Lower bounds from smaller clusters, for charges (+4, −2, −3, +1) of masses (3, 2, 1.5, 1)

Four point charges move in continuous three-dimensional space, with H = Σ pᵢ²/2mᵢ + Σᵢ<ⱼ qᵢqⱼ/rᵢⱼ and ħ = 1. Particles 1 to 4 have charges +4, −2, −3, +1 and masses 3, 2, 1.5, 1. E is the bottom of the spectrum, at zero total momentum. Labels such as 12 name groups of particles. Bound E by splitting H.

Bounds are rounded outwards (lower ones down, upper ones up). Gaps, and percentages of them, come from the printed numbers.

If H is split into pieces, E is at least the sum of their ground energies. An attraction −g/r with kinetic energy νk²/2, where the momentum k is conjugate to the separation, has the ground energy −g²/(2ν). An isolated pair has ν = 1/mᵢ + 1/mⱼ:
attracting pairs | g | ν | energy alone
12 | 8 | 5/6 | −38.4
13 | 12 | 1 | −72
24 | 2 | 1.5 | −4/3
34 | 3 | 5/3 | −2.7

Drop the repulsions (14, 23) and divide each particle's kinetic energy equally among its attractions. Rounded down, the pairs get ν₁₂ = 5/12; ν₁₃ = 0.5; ν₂₄ = 0.75; ν₃₄ = 5/6, so E ≥ −½[64/(5/12) + 144/0.5 + 4/0.75 + 9/(5/6)] ≥ −228.87. Better, particle 1 gives 0.3 to 12 and 0.7 to 13; 2 gives all to 12; 3 gives all to 13; 4 gives 0.4 to 24 and 0.6 to 34. Then ν₁₂ = ν₃₄ = 0.6; ν₁₃ = 0.9; ν₂₄ = 0.4, and E ≥ −½[64/0.6 + 144/0.9 + 4/0.4 + 9/0.6] ≥ −145.84.

At zero total momentum p₁ can be eliminated, and any combination Σcₙpₙ with cⱼ − cᵢ = 1 (and c₁ = 0) is conjugate to the separation of i and j. A semidefinite program picks
k₁₂ = p₂ + 0.15p₃ + 0.36p₄, ν₁₂ = 0.776
k₁₃ = 0.22p₂ + p₃ + 0.34p₄, ν₁₃ = 0.972
k₂₄ = −0.09p₂ + 0.01p₃ + 0.91p₄, ν₂₄ = 0.52
k₃₄ = 0.03p₂ − 0.06p₃ + 0.94p₄, ν₃₄ = 0.777
To three decimals, Σνk² is 0.828p₂² + 0.992p₃² + 1.33p₄² + 0.657p₂·p₃ + 0.663p₂·p₄ + 0.667p₃·p₄, and twice the kinetic energy is 0.833p₂² + p₃² + 1.333p₄² + 0.667p₂·p₃ + 0.667p₂·p₄ + 0.667p₃·p₄. Unrounded, the latter minus the former is positive semidefinite. So E ≥ −½[64/0.776 + 144/0.972 + 4/0.52 + 9/0.777] ≥ −124.95.

A triple can also keep part of a repulsion. Each takes a positive part of the kinetic form, which fixes its three ν (rounded here, with their shares of the isolated values; the rest of each is spent in triples that lack that pair). Its energy is at least inf (hφ)/φ for its Hamiltonian h and any φ > 0 (Barta). Here log φ is a polynomial of 255 terms in compactified distances, and Bernstein expansions verify the infimum. With optimized shares:
123: potential −7.44/r₁₂ − 10.68/r₁₃ + 6/r₂₃, with ν₁₂ = 0.7401 (89%), ν₁₃ = 0.8850 (89%), ν₂₃ = 0.9772 (84%). Its pair 13 alone would have −64.44, and the triple is above −68.921.
124: potential −0.56/r₁₂ − 2/r₂₄ + 1.24/r₁₄, with ν₁₂ = 0.09256 (11%), ν₂₄ = 0.94993 (63%), ν₁₄ = 0.69653 (52%). Its pair 24 alone would have −2.105, and the triple is above −2.133.
134: potential −1.32/r₁₃ − 3/r₃₄ + 2.76/r₁₄, with ν₁₃ = 0.1150 (12%), ν₃₄ = 0.5861 (35%), ν₁₄ = 0.3446 (26%). Its pair 34 alone would have −7.678, and the triple is above −7.734.
No attraction goes to 234. So E ≥ −68.921 − 2.133 − 7.734 ≥ −78.79.

From above, 200 correlated Gaussians give E ≤ −77.96, in ball arithmetic. Relative to that energy:
pieces | E ≥ | gap | seconds
pairs, equal shares | −228.87 | 194% | –
pairs, tuned shares | −145.84 | 87% | –
pairs, mixed momenta | −124.95 | 60% | 0.03
triples | −78.79 | 1.1% | 55
Thus −78.79 ≤ E ≤ −77.96, from the row for triples. Triples close 98% of the gap that pairs leave.

The rest is uncertified. The triples' own trial energies add up to −78.25, so up to about 65% of their gap comes from bounding them, and the rest from the splitting. With the repulsions dropped, the best triples would give about −123. In the Gaussian state the repulsion is 3.30 (14) and 24.9 (23), or 60% of the pairs' gap of 46.99. Each triple's mean in that state exceeds its bound. The last column is the loss, relative to |E|, of the best splitting without that triple and its copies.
triple | mean | excess, over all copies | loss without it
123 | −68.450 | 0.471 | 46%
124 | −1.962 | 0.171 | 1.6%
134 | −7.554 | 0.180 | 4.8%

The relaxations' optimal ⟨1/r⟩, beside the Gaussian state's:
pairs | coupling | pairs' optimum | triples' optimum | Gaussians
12 | −8 | 10.3 | 5.5 | 5.56
13 | −12 | 12.3 | 11 | 11.3
14 | +4 | dropped | 0.89 | 0.826
23 | +6 | dropped | 4.1 | 4.15
24 | −2 | 3.85 | 1.1 | 0.847
34 | −3 | 3.86 | 0.98 | 0.828